Closed-walk bounds for the Γ-matrix Kitaev model on a bond-depleted body-centred cubic lattice, K = (1, 3)

Spins 3/2, each with five anticommuting Hermitian matrices Γ that square to 1, sit on an infinite body-centred cubic lattice with 1/2 of its bonds removed. Its 3D cell has six sites (A1 to A3, B1 to B3), and B3(0,0,−1) is B3 shifted by (0,0,−1) cells. Each cell's twelve bonds form two symmetry classes:
class 1, K₁ = 1: A1–B1, A1–B2, A2–B1, A2–B3(0,0,−1), A3–B2, A3–B3 (making chains)
class 2, K₂ = 3: A1–B1(0,1,0), A1–B2(1,0,0), A2–B1(0,1,0), A2–B3(−1,−1,−1), A3–B2(1,0,0), A3–B3(−1,−1,0) (making chains)
A site uses a different Γ for each of its bonds in H = Σ K ΓᵢΓⱼ. Bound the ground-state energy per site, e, without assuming a flux sector.

Bounds are rounded outwards (lower ones down, upper ones up), and any percentage after “over” down. Gaps come from the printed bounds.

Kitaev's mapping turns H into free Majorana fermions with conserved bond signs uᵢⱼ = −uⱼᵢ = ±1. For the best signs, e = −⟨|ε|⟩/2, averaged over the eigenvalues ε of Mᵢⱼ = iKuᵢⱼ. Row sums show |ε| ≤ 8. The moments μₙ = ⟨εⁿ⟩ count closed walks, and odd loops cancel against their reverses. Let w₁ be the mean product of iu around these loops, from −1 (π flux) to 1:
w₁: A1–B1–A2–B1(0,1,0), three squares a cell
With ΣK² = 20 at A1 and 20 at B1,
  μ₂ = 20
  μ₄ = 636 + 36w₁
  μ₆ = 23240 + 3240w₁
  μ₈ = 912688 + 215280w₁ + 7560v
where −1 ≤ v ≤ 1 averages the 21 further loops a cell that 8 steps can trace.

Cauchy–Schwarz gives e ≥ −√μ₂/2 ≥ −2.2361. An even polynomial that touches t = |ε| from above at 3 and 6 uses more:
  32076 + 6075t² − 108t⁴ + t⁶ − 26244t = (t − 3)²(t − 6)²(99 + 18t + t²) ≥ 0.
Averaging gives 26244⟨|ε|⟩ ≤ 108128 − 648w₁, which is at most 108776, at w₁ = −1. So e ≥ −13597/6561 > −2.0724.

For a trial sector, take u = 1 along each bond as listed, but −1 on A2–B1, A3–B2, A2–B3(−1,−1,−1), A2(0,1,0)–B1(0,1,0), A3(0,1,0)–B3(0,1,0) and A1(0,1,0)–B2(1,1,0), repeated by (1,2,0), (1,0,0) and (0,0,1). Then w₁ = −1, and this sector has μ₄ = 600 and μ₆ = 20000. Hölder's inequality gives e ≤ −√(μ₂³/μ₄)/2 ≤ −1.8257, and polynomials under |ε| of degree 8, 12 and 32 give −1.9595, −1.9980 and −2.0253. An uncertified band sum is −2.0292.

Any even polynomial above |ε| on [0, 8] bounds e from below once every loop is given its worst flux. A linear program picks one of each degree, and Sturm's theorem checks it. The last two columns describe the uncertified optimum, and like the gap they use the loop relations.
degree | loop types | e ≥ | with loop relations | relative gap to −2.0253 | touches at t | w₁
2 | 0 | −2.2361 | −2.2361 | 10% | 4.5 | –
4 | 1 | −2.1562 | −2.1562 | 6.5% | 3.9, 8.0 | −1
6 | 1 | −2.0659 | −2.0659 | 2.0% | 2.4, 5.8 | −1
8 | 6 | −2.0615 | −2.0586 | 1.6% | 2.3, 5.7, 8.0 | −1
10 | 26 | −2.0476 | −2.0445 | 0.95% | 1.9, 4.7, 6.1 | −0.95
12 | 130 | −2.0461 | −2.0422 | 0.83% | 1.7, 4.3, 6.0, 8.0 | −1
The 3660 loop relations at degree 12 are among the linear inequalities that follow when two loops' signs fix that of a third.

The best lower bound is the table's entry for degree 12 with loop relations, from a separate polynomial that isn't printed. So −2.0422 ≤ e ≤ −2.0253. At degree 12 with the loop relations, w₁ ≥ −0.11 would force e ≥ −2.0251, so over 55% of those squares have π flux.